3-state Potts model on the ruby lattice, with J₁, J₂, J₃, J₄ and J₆

The infinite ruby lattice has sites (−1,−1), (2,−1), (1,1), (3,1), (−1,2), (1,3), repeated with periods (5,0) and (0,5), with metric R² = x² + xy + y². Each site has one of 3 colours s, and H = Σ J δ(sᵢ, sⱼ), counting each pair once, with couplings labelled by symmetry class.

class | R² | example | pairs per site
1 | 3 | (2,−1) to (1,1) | 1
2 | 4 | (1,1) to (3,1) | 1
3 | 7 | (4,−1) to (1,1) | 1
4 | 9 | (−2,1) to (1,1) | 1
6 | 13 | (1,1) to (4,2) | 2

Bound the ground-state energy per site, E₀, for (J₁, J₂, J₃, J₄, J₆) = (8, 8, 5, −2, 3), (5, 2, 3, −1, −1), (3, 1, 3, 2, 1) and (4, 1, 2, 3, 1).

With spatial averages P = ⟨δ(sᵢ, sⱼ)⟩, the energy per site is E = J₁P₁ + J₂P₂ + J₃P₃ + J₄P₄ + 2J₆P₆. An inequality that holds in every state of a small cluster can be averaged over all the cluster's symmetry images. That makes it a linear constraint on these moments in any configuration, periodic or not. Below, a, b, c, … are the values on a cluster's sites, in order, and brackets give the classes of their pairs. Each step adds a constraint that the last optimum violates, and minimizes E again. The steps were picked from a wider search, with the final certificate known.

For (8, 8, 5, −2, 3), E = 8P₁ + 8P₂ + 5P₃ − 2P₄ + 6P₆. Term by term, E ≥ −2 at the moments (P₁, P₂, P₃, P₄, P₆) = (0, 0, 0, 1, 0).
On the 4-site cluster a (2,−1), b (4,−1), c (1,1), d (1,3) [ac in class 1; ab, cd in 2; bc in 3; ad, bd in 6], unit weights give ⟨Σ N²⟩ = 4 + 2P₁ + 4P₂ + 2P₃ + 4P₆ ≥ 4+1+1, or L₁ = −1 + P₁ + 2P₂ + P₃ + 2P₆ ≥ 0. Here N is the total weight of the sites of one colour, and 3 integers with a given sum have the least Σ N² when as equal as possible. It was −1 at the last optimum; now linear programming gives E ≥ 1 at (0, 0, 0, 1, 1/2).
On the rectangle a (2,−1), b (4,−1), c (1,1), d (3,1) [ac, bd in 1; ab, cd in 2; ad, bc in 3], unit weights give ⟨Σ N²⟩ = 4 + 4P₁ + 4P₂ + 4P₃ ≥ 4+1+1, or L₂ = −1 + 2P₁ + 2P₂ + 2P₃ ≥ 0. It was −1; now E ≥ 2 at (0, 0, 1/2, 1, 1/4).
On (2,−1), (3,1), (−1,2) [ab in 3; ac in 4; bc in 6], weights −1, 1, 1 give ⟨Σ N²⟩ = 3 − 2P₃ − 2P₄ + 2P₆ ≥ 1, or L₃ = 1 − P₃ − P₄ + P₆ ≥ 0. It was −1/4, but (0, 1/2, 0, 1, 0) still reaches 2.
On a (2,−1), b (4,−1), c (1,1), d (3,1), e (1,3), with [ab] for δ(a, b), add these lines, whose means follow the arrows:
  2([ac] + [bd]) → 4P₁
  2[ab] + [cd] + [ce] + [de] → 5P₂
  2([ad] + [bc]) → 4P₃
  2([ae] + [be]) → 4P₆
Over 3⁵ states the least sum is 3, so L₄ = −3 + 4P₁ + 5P₂ + 4P₃ + 4P₆ ≥ 0. It was −1/2; now E ≥ 5/2 at (0, 0, 1/2, 3/4, 1/4).
The certificate is E − 5/2 = (3/2)L₂ + 2L₃ + L₄ + P₁, in which no term is negative. From above, a search of periodic cells suggests colour 1 where 4x − y ≡ 2, 4, 7, 14 mod 15; colour 2 for 1, 9, 12, 13; otherwise colour 3 (18-site cell). Per cell 0 of 18, 6 of 18, 3 of 18, 18 of 18 and 6 of 36 pairs are alike, and the moments are (0, 1/3, 1/6, 1, 1/6), so E₀ = 5/2.
Relative to the ordering energy (a uniformly random configuration’s energy minus this one’s), 25/3 − 5/2 = 35/6, the gap went 77%, 26%, 8.6%, 8.6%, 0, and dropping one constraint reopens it to 6.4% (L₂), 8.6% (L₃) or 8.6% (L₄). The simpler choice of colour 1 where y ≡ 2, 9 mod 10; colour 2 for 4, 7; otherwise colour 3 (12-site cell) has moments (0, 2/3, 0, 1, 0), so the certificate's nonzero terms are L₂ = 1/3 and L₄ = 1/3, and it lies (3/2)·(1/3) + 1/3 = 5/6 above the lower bound.

For (5, 2, 3, −1, −1), E = 5P₁ + 2P₂ + 3P₃ − P₄ − 2P₆. With L₁ to L₄, E ≥ −2 at (0, 1/2, 0, 1, 1).
On (1,1), (4,2), (2,4) [bc in 2; ab, ac in 6], weights −1, 1, 1 give ⟨Σ N²⟩ = 3 + 2P₂ − 4P₆ ≥ 1, or L₅ = 1 + P₂ − 2P₆ ≥ 0. It was −1/2; now E ≥ −3/2 at (0, 1/2, 0, 1, 3/4).
On the sites of L₃, weights 1, 1, −1 give ⟨Σ N²⟩ = 3 + 2P₃ − 2P₄ − 2P₆ ≥ 1, or L₆ = 1 + P₃ − P₄ − P₆ ≥ 0. It was −3/4; now E ≥ −3/4 at (0, 1/2, 0, 1/4, 3/4).
On the sites of L₁, weights 1, 1, 1, −1 give ⟨Σ N²⟩ = 4 + 2P₁ + 2P₃ − 4P₆ ≥ 1+1, or L₇ = 1 + P₁ + P₃ − 2P₆ ≥ 0. It was −1/2; now E ≥ −5/8 at (0, 1/4, 1/4, 5/8, 5/8).
On a (2,−1), b (4,−1), c (1,1), d (3,1), e (−1,2), f (4,2), g (1,3), k (−1,4), l (2,4), add:
  2([ac] + [bd] + [ce] + [df] + [gk] + [gl]) → 12P₁
  3([ab] + [ek] + [fl]) → 9P₂
  4([ad] + [bc] + [ck] + [dl] + [eg] + [fg]) → 24P₃
  −4([ae] + [bf] + [kl]) → −12P₄
  −3([ag] + [bg] + [cf] + [cl] + [de] + [dk]) → −18P₆
Over 3⁹ states the least sum is −9, so L₈ = 3 + 4P₁ + 3P₂ + 8P₃ − 4P₄ − 6P₆ ≥ 0. It was −1/2; now E ≥ −1/2 at (0, 0, 1/2, 1, 1/2).
The certificate is E + 1/2 = (1/2)L₂ + (1/4)L₅ + (1/4)L₈ + 3P₁. Take colour 1 at (1,−2), (1,1), (2,4); colour 2 at (−1,−3), (3,1), (−1,4); otherwise colour 3, with periods (5,0), (−5,10) (12-site cell). Per cell 0 of 12, 2 of 12, 4 of 12, 8 of 12 and 14 of 24 pairs are alike, and the moments are (0, 1/6, 1/3, 2/3, 7/12), so E₀ = −1/2.
Relative to the ordering energy, 7/3 + 1/2 = 17/6, the gap went 53%, 35%, 8.8%, 4.4%, 0, and dropping one constraint reopens it to 11% (L₂), 4.4% (L₅) or 4.4% (L₈). The simpler choice of colour 1 where x ≡ 2, 4 mod 5; otherwise colour 2 (6-site cell) has moments (0, 1, 0, 1, 0), so the certificate's nonzero terms are L₂ = 1, L₅ = 2 and L₈ = 2, and it lies (1/2)·1 + (1/4)·2 + (1/4)·2 = 3/2 above the lower bound.

For (3, 1, 3, 2, 1), E = 3P₁ + P₂ + 3P₃ + 2P₄ + 2P₆. With L₁ to L₈, E ≥ 3/5 at (0, 3/5, 0, 0, 0).
On a (2,−1), b (1,1), c (3,1), d (−1,2) [ab, bd in 1; bc in 2; ac in 3; ad in 4; cd in 6], unit weights give ⟨Σ N²⟩ = 4 + 4P₁ + 2P₂ + 2P₃ + 2P₄ + 2P₆ ≥ 4+1+1, or L₉ = −1 + 2P₁ + P₂ + P₃ + P₄ + P₆ ≥ 0. It was −2/5; now E ≥ 1 at (0, 1, 0, 0, 0).
On (1,−2), (1,1), (3,1) [bc in 2; ab in 4; ac in a further class 7, with R² = 19], weights 1, 1, −1 give ⟨Σ N²⟩ = 3 − 2P₂ + 2P₄ − 2P₇ ≥ 1, or 1 − P₂ + P₄ − P₇ ≥ 0. On (3,−4), (1,1), (3,1) [bc in 2; ab in 7; ac in a further class 8′, with R² = 25], weights 1, 1, −1 give ⟨Σ N²⟩ = 3 − 2P₂ + 2P₇ − 2P₈′ ≥ 1, or 1 − P₂ + P₇ − P₈′ ≥ 0. On a (4,−1), b (1,1), c (−1,2), d (4,2), e (1,3) [bc in 1; be in 2; ab, ce, de in 3; ad in 4; ae, bd in 6; ac in 7; cd in 8′], unit weights give ⟨Σ N²⟩ = 5 + 2P₁ + 2P₂ + 6P₃ + 2P₄ + 4P₆ + 2P₇ + 2P₈′ ≥ 4+4+1, or −2 + P₁ + P₂ + 3P₃ + P₄ + 2P₆ + P₇ + P₈′ ≥ 0. Adding these three with weights 2, 1 and 1 cancels P₇ and P₈′ and leaves L₁₀ = 1 + P₁ − 2P₂ + 3P₃ + 3P₄ + 2P₆ ≥ 0. It was −1; now E ≥ 6/5 at (0, 4/5, 0, 1/5, 0).
On a (2,−1), b (1,1), c (3,1), d (−1,2), e (1,3), add:
  2([ab] + [bd]) → 4P₁
  [bc] + [be] + [ce] → 3P₂
  2([ac] + [de]) → 4P₃
  2[ad] → 2P₄
  2([ae] + [cd]) → 4P₆
Over 3⁵ states the least sum is 3, so L₁₁ = −3 + 4P₁ + 3P₂ + 4P₃ + 2P₄ + 4P₆ ≥ 0. It was −1/5; now E ≥ 11/9 at (0, 7/9, 0, 1/9, 1/9).
The certificate is E − 11/9 = (10/9)L₉ + (2/9)L₁₀ + (1/9)L₁₁ + (1/9)P₁ + (7/9)P₃. Take colour 1 at (−3,−6), (−1,−6), (2,−6), (4,−6), (6,−4), (8,−4), (6,−2), (−3,−1), (−1,−1), (1,1), (3,1), (8,1), (1,3), (6,3), (−6,4), (−4,6), (−1,7), (4,7); colour 2 at (−6,−3), (−1,−3), (4,−3), (−6,−1), (2,−1), (7,−1), (−4,1), (−2,1), (4,2), (−4,3), (2,4), (4,4), (−2,6), (6,6), (8,6), (−4,8), (1,8), (6,8); otherwise colour 3, with periods (15,0), (0,15) (54-site cell). Per cell 0 of 54, 42 of 54, 0 of 54, 6 of 54 and 12 of 108 pairs are alike, which matches the optimum, so E₀ = 11/9.
Relative to the ordering energy, 11/3 − 11/9 = 22/9, the gap went 25%, 9.1%, 0.91%, 0, and dropping one constraint reopens it to 3.2% (L₉), 9.1% (L₁₀) or 0.91% (L₁₁). For general couplings the multipliers are (8J₂ + 14J₄ − 26J₆)/9 on L₉, (J₄ + 2J₆ − 2J₂)/9 on L₁₀, (10J₆ − J₂ − 4J₄)/9 on L₁₁, (9J₁ − 10J₂ − 13J₄ + 10J₆)/9 on P₁ and (2J₂ + 9J₃ − J₄ − 20J₆)/9 on P₃. Varying J₄ alone, the proof holds for 9/7 ≤ J₄ ≤ 27/13.

For (4, 1, 2, 3, 1), E = 4P₁ + P₂ + 2P₃ + 3P₄ + 2P₆. With L₁ to L₁₁, E ≥ 6/5 at (0, 4/5, 1/5, 0, 0).
On (3,−4), (1,1), (3,1) [bc in 2; ab in 7; ac in 8′], weights 1, 1, −1 give ⟨Σ N²⟩ = 3 − 2P₂ + 2P₇ − 2P₈′ ≥ 1, or 1 − P₂ + P₇ − P₈′ ≥ 0. On a (1,−2), b (2,−1), c (1,1), d (3,1) [ab, bc in 1; cd in 2; bd in 3; ac in 4; ad in 7], weights 1, 1, 1, −1 give ⟨Σ N²⟩ = 4 + 4P₁ − 2P₂ − 2P₃ + 2P₄ − 2P₇ ≥ 1+1, or 1 + 2P₁ − P₂ − P₃ + P₄ − P₇ ≥ 0. On a (2,−1), b (1,1), c (3,1), d (−1,2), e (4,2) [ab, bd, ce in 1; bc in 2; ac in 3; ad in 4; be, cd in 6; ae in 7; de in 8′], unit weights give ⟨Σ N²⟩ = 5 + 6P₁ + 2P₂ + 2P₃ + 2P₄ + 4P₆ + 2P₇ + 2P₈′ ≥ 4+4+1, or −2 + 3P₁ + P₂ + P₃ + P₄ + 2P₆ + P₇ + P₈′ ≥ 0. Adding these three with weights 1, 2 and 1 cancels P₇ and P₈′ and leaves L₁₂ = 1 + 7P₁ − 2P₂ − P₃ + 3P₄ + 2P₆ ≥ 0. It was −4/5; now E ≥ 5/4 at (0, 3/4, 0, 0, 1/4).
The certificate is E − 5/4 = (3/2)L₉ + (3/16)L₁₀ + (1/16)L₁₂ + (3/8)P₁ + (3/4)P₄. Take colour 1 at (−1,−3), (4,−3), (−3,−1), (−1,−1), (1,1), (3,1), (1,3), (6,3); colour 2 at (6,−2), (2,−1), (−2,1), (4,2), (2,4), (4,4), (−2,6), (6,6); otherwise colour 3, with periods (10,0), (0,10) (24-site cell). Per cell 0 of 24, 18 of 24, 0 of 24, 0 of 24 and 12 of 48 pairs are alike, which matches the optimum, so E₀ = 5/4.
Relative to the ordering energy, 4 − 5/4 = 11/4, the gap went 1.8%, 0, and dropping one constraint reopens it to 3.9% (L₉), 1.4% (L₁₀) or 1.8% (L₁₂). As P₆ = 1/4 + (1/2)L₉ − (1/16)L₁₀ + (5/16)L₁₂ − (25/8)P₁ − (5/4)P₄, any configuration within ε of E₀ has 1/4 − (25/3)ε ≤ P₆ ≤ 1/4 + 5ε.

The searches whose results were kept took 0.4 s.